One electron on the bare nuclei of C₂H₂S (SMILES C#CS)

The 5 nuclei of C₂H₂S are fixed by this idealized Z-matrix, in bohr and degrees:
C1
C2 C1 2.25
S3 C2 3.2 C1 180
H4 C1 2 C2 180
H5 S3 2.55 C2 98
One nonrelativistic electron in ℝ³ has H = −½Δ − Σ Zᵢ/rᵢ in atomic units. We enclose the deepest levels of this ion, C₂H₂S²⁹⁺.

Bounds are rounded outwards (lower ones down, upper ones up). Percentages come from the printed numbers.

Near a nucleus Z, the other 4 attract by Φ + U₁ + U₂ + …, where the multipole Uₗ has the angular mean square (Mₗrˡ)²/(2l+1), so M₁ is the field. Its 1s level should be near e = −Z²/2 − Φ. Distances are shown rounded, but all sums use them unrounded.
S3: Φ = 6/5.45 + 6/3.2 + 1/7.45 + 1/2.55 ≈ 3.502, so e ≈ −131.502. The fields, 0.59 from C2, 0.20 from C1, 0.15 from H5 and 0.018 from H4, combine to M₁ = 0.799; M₂ = 0.201 and M₃ = 0.073.

Cutting space into disjoint balls and their exterior, with Neumann conditions, lowers every level. For a nucleus alone in a ball of radius d, the slopes of hydrogen's regular s and p solutions at Zd give floors, in units of Z²: S (d = 1) has its first two levels above −0.501×256 and −0.126×256; C (d = 0.7) has no level under −0.522×36; H (d = 0.6) has no level under −2.557. In S3's ball the others attract by at most Σ Z/(distance − 1) ≈ 6/4.45 + 6/2.2 + 1/6.45 + 1/1.55, which rounds up to 4.9. The exterior's potential is harmonic, so it is lowest on some ball's surface. For each ball, here are that attraction, the floors under its first two levels, and the floor under the potential on its surface.
ball | others | first | second | surface
C1 | 8.2 | −27.0 | – | −16.8
C2 | 10.9 | −29.7 | – | −19.5
S3 | 4.9 | −133.2 | −37.2 | −20.9
H5 (the worst H) | 11.0 | −13.6 | – | −12.7
So at most one level lies under ρ = −37.2, set by S3's second level, and the ground energy is at least −133.2, against −450 for the united atom. The balls tried give no ρ a full hartree above the 1s levels of C, so those aren't enclosed.

With that count, Temple's lower bound lies about σ²/(−37.2 − e) under the energy of a trial function with variance σ². A plain 1s has σ² ≈ M₁²/Z² + 9M₂²/2Z⁴ + 45M₃²/Z⁶. The factor 1 + Σ Uₗ(1/(lZ²) + r/((l+1)Z)), over l ≤ L, cancels those multipoles and gains about 9M₁²/4Z⁴ + 15M₂²/2Z⁶ + 525M₃²/8Z⁸.
S3: σ² ≈ 0.799²/256 + 0.201²/14564 + 0.073²/372827 ≈ 0.0025, and with every remainder bounded it is at most 0.0025, costing 0.0025/94.3 = 2.7×10⁻⁵. Polarizing gains 2.2×10⁻⁵ + 1.8×10⁻⁸ + 8.1×10⁻¹¹, and leaves σ² ≤ 3.0×10⁻⁶, 1.9×10⁻⁸, 3.6×10⁻⁹ for L = 1, 2, 3.

Temple's and Ritz's bounds take 70 ms of interval arithmetic. The table has the level's enclosure without polarization, its widths before rounding as L grows, and the best enclosure.
level | near | L=0 | widths at L=1, 2, 3 | best | width/Φ
1 | S3 | [−131.502330, −131.502302] | 3×10⁻⁸, 2×10⁻¹⁰, 4×10⁻¹¹ | [−131.502324431, −131.502324430] | 3×10⁻⁸%

To more digits S3's e is in [−131.5023025, −131.5023024], so level 1 lies between 2.19×10⁻⁵ and 2.21×10⁻⁵ below it. The balls' −133.2 was 1.3% too low.